One electron on the bare nuclei of C₅H₈ (SMILES C#CC(C)C)

The 13 nuclei of C₅H₈ are fixed by this idealized Z-matrix, in bohr and degrees:
C1
C2 C1 2.25
C3 C2 2.8 C1 180
C4 C3 2.9 C2 110.5
C5 C3 2.9 C2 110.5 C4 123
H6 C1 2 C2 180
H7 C3 2.05 C2 108.5 C4 −119
H8 C4 2.05 C3 111 C2 −59
H9 C4 2.05 C3 111 C2 −179
H10 C4 2.05 C3 111.5 C2 61
H11 C5 2.05 C3 111 C2 59
H12 C5 2.05 C3 111.5 C2 −61
H13 C5 2.05 C3 111 C2 179
One nonrelativistic electron in ℝ³ has H = −½Δ − Σ Zᵢ/rᵢ in atomic units. We enclose the deepest levels of this ion, C₅H₈³⁷⁺.

Bounds are rounded outwards (lower ones down, upper ones up). Percentages come from the printed numbers.

Near a nucleus Z, the other 12 attract by Φ + U₁ + U₂ + …, where the multipole Uₗ has the angular mean square (Mₗrˡ)²/(2l+1), so M₁ is the field. Its 1s level should be near e = −Z²/2 − Φ. Distances are shown rounded, but all sums use them unrounded.
C1: Φ = 6/2.25 + 6/5.05 + 2×6/6.65 + 1/2 + 1/6.02 + 2×1/6.78 + 2×1/8.56 + 2×1/6.83 ≈ 7.148, so e ≈ −25.148. The fields, 1.2 from C2, 0.25 from H6, 0.24 from C3, 0.14 from C4 and 8 more, combine to M₁ = 1.54; M₂ = 0.742 and M₃ = 0.185.
C2: Φ = 6/2.25 + 6/2.8 + 2×6/4.68 + 1/4.25 + 1/3.96 + 2×1/5.16 + 2×1/6.47 + 2×1/5.21 ≈ 8.940, so e ≈ −26.940. The fields, 1.2 from C1, 0.77 from C3, 0.27 from C4, 0.27 from C5 and 8 more, combine to M₁ = 0.242; M₂ = 0.890 and M₃ = 0.137.
C3: Φ = 6/5.05 + 6/2.8 + 2×6/2.9 + 1/7.05 + 1/2.05 + 4×1/4.11 + 2×1/4.12 ≈ 9.558, so e ≈ −27.558. The fields, 0.77 from C2, 0.71 from C4, 0.71 from C5, 0.24 from H7 and 8 more, combine to M₁ = 0.646; M₂ = 0.196 and M₃ = 0.256.
C4: Φ = 6/6.65 + 6/4.68 + 6/2.9 + 6/4.77 + 1/8.51 + 1/4.05 + 3×1/2.05 + 1/6.57 + 1/5.29 + 1/5.22 ≈ 7.870, so e ≈ −25.870. The fields, 0.71 from C3, 0.27 from C2, 0.26 from C5, 0.24 from H8 and 8 more, combine to M₁ = 1.14; M₂ = 0.224 and M₃ = 0.192.
C5: Φ = 6/6.65 + 6/4.68 + 6/2.9 + 6/4.77 + 1/8.51 + 1/4.03 + 1/6.57 + 1/5.22 + 1/5.29 + 3×1/2.05 ≈ 7.871, so e ≈ −25.871. The fields, 0.71 from C3, 0.27 from C2, 0.26 from C4, 0.24 from H11 and 8 more, combine to M₁ = 1.14; M₂ = 0.224 and M₃ = 0.192.

Cutting space into disjoint balls and their exterior, with Neumann conditions, lowers every level. For a nucleus alone in a ball of radius d, the slopes of hydrogen's regular s and p solutions at Zd give floors, in units of Z²: C (d = 0.9) has its first two levels above −0.504×36 and −0.183×36; H (d = 0.6) has no level under −2.557. In C3's ball the others attract by at most Σ Z/(distance − 0.9) ≈ 6/4.15 + 6/1.9 + 2×6/2 + 1/6.15 + 1/1.15 + 4×1/3.21 + 2×1/3.22, which rounds up to 13.6. The exterior's potential is harmonic, so it is lowest on some ball's surface. For each ball, here are that attraction, the floors under its first two levels, and the floor under the potential on its surface.
ball | others | first | second | surface
C1 | 10.1 | −28.3 | −16.7 | −16.8
C2 | 12.7 | −30.9 | −19.3 | −19.4
C3 | 13.6 | −31.8 | −20.2 | −20.3
C4, C5 | 10.9 | −29.1 | −17.5 | −17.6
H7 (the worst H) | 12.1 | −14.7 | – | −13.8
So at most 5 levels lie under ρ = −20.3, set by C3's surface, and the ground energy is at least −31.8, against −722 for the united atom.

With that count, Temple's lower bound lies about σ²/(−20.3 − e) under the energy of a trial function with variance σ². A plain 1s has σ² ≈ M₁²/Z² + 9M₂²/2Z⁴ + 45M₃²/Z⁶. The factor 1 + Σ Uₗ(1/(lZ²) + r/((l+1)Z)), over l ≤ L, cancels those multipoles and gains about 9M₁²/4Z⁴ + 15M₂²/2Z⁶ + 525M₃²/8Z⁸.
C1: σ² ≈ 1.54²/36 + 0.742²/288 + 0.185²/1037 ≈ 0.068, and with every remainder bounded it is at most 0.069, costing 0.069/4.85 = 0.014. Polarizing gains 0.0041 + 8.9×10⁻⁵ + 1.3×10⁻⁶, and leaves σ² ≤ 0.0030, 0.00031, 0.00024 for L = 1, 2, 3.
C2: σ² ≈ 0.242²/36 + 0.890²/288 + 0.137²/1037 ≈ 0.0044, and with every remainder bounded it is at most 0.0046, costing 0.0046/6.64 = 0.00069. Polarizing gains 0.00010 + 0.00013 + 7.3×10⁻⁷, and leaves σ² ≤ 0.0029, 4.4×10⁻⁵, 2.6×10⁻⁵ for L = 1, 2, 3.
C3: σ² ≈ 0.646²/36 + 0.196²/288 + 0.256²/1037 ≈ 0.012, and with every remainder bounded it is at most 0.012, costing 0.012/7.26 = 0.0017. Polarizing gains 0.00072 + 6.2×10⁻⁶ + 2.6×10⁻⁶, and leaves σ² ≤ 0.00021, 8.5×10⁻⁵, 1.1×10⁻⁵ for L = 1, 2, 3.
C4: σ² ≈ 1.14²/36 + 0.224²/288 + 0.192²/1037 ≈ 0.036, and with every remainder bounded it is at most 0.037, costing 0.037/5.57 = 0.0066. Polarizing gains 0.0023 + 8.1×10⁻⁶ + 1.4×10⁻⁶, and leaves σ² ≤ 0.00041, 0.00011, 6.1×10⁻⁵ for L = 1, 2, 3.
C5: σ² ≈ 1.14²/36 + 0.224²/288 + 0.192²/1037 ≈ 0.036, and with every remainder bounded it is at most 0.037, costing 0.037/5.57 = 0.0066. Polarizing gains 0.0023 + 8.1×10⁻⁶ + 1.4×10⁻⁶, and leaves σ² ≤ 0.00041, 0.00011, 6.1×10⁻⁵ for L = 1, 2, 3.

Lehmann's method treats the 5 functions together: if (H−λ)(H−ρ) is negative on the span of m of them, m levels lie between λ and ρ. Terms between sites are bounded by Cauchy–Schwarz. This and Ritz's upper bounds take 0.7 s of interval arithmetic. The table has each level's enclosure without polarization, its widths before rounding as L grows, and the best enclosure.
level | near | L=0 | widths at L=1, 2, 3 | best | width/Φ
1 | C3 | [−27.5595, −27.5578] | 3×10⁻⁵, 1×10⁻⁵, 2×10⁻⁶ | [−27.558558, −27.558555] | 3×10⁻⁵%
2 | C2 | [−26.94042, −26.93973] | 0.0004, 9×10⁻⁶, 6×10⁻⁶ | [−26.939970, −26.939963] | 8×10⁻⁵%
3 | C5 | [−25.8777, −25.8710] | 7×10⁻⁵, 2×10⁻⁵, 1×10⁻⁵ | [−25.87334, −25.87331] | 0.0004%
4 | C4 | [−25.8765, −25.8698] | 7×10⁻⁵, 2×10⁻⁵, 1×10⁻⁵ | [−25.87211, −25.87209] | 0.0003%
5 | C1 | [−25.163, −25.147] | 0.0006, 7×10⁻⁵, 5×10⁻⁵ | [−25.15231, −25.15224] | 0.001%

Only the rounding of the Z-matrix makes Φ differ within {C4, C5}, which symmetry would make equivalent. The C levels spread over at least 2.40, from C3 up to C1. To more digits C1's e is in [−25.1479856, −25.1479855], so level 5 lies between 0.00425 and 0.00433 below it. The balls' −31.8 was 15% too low.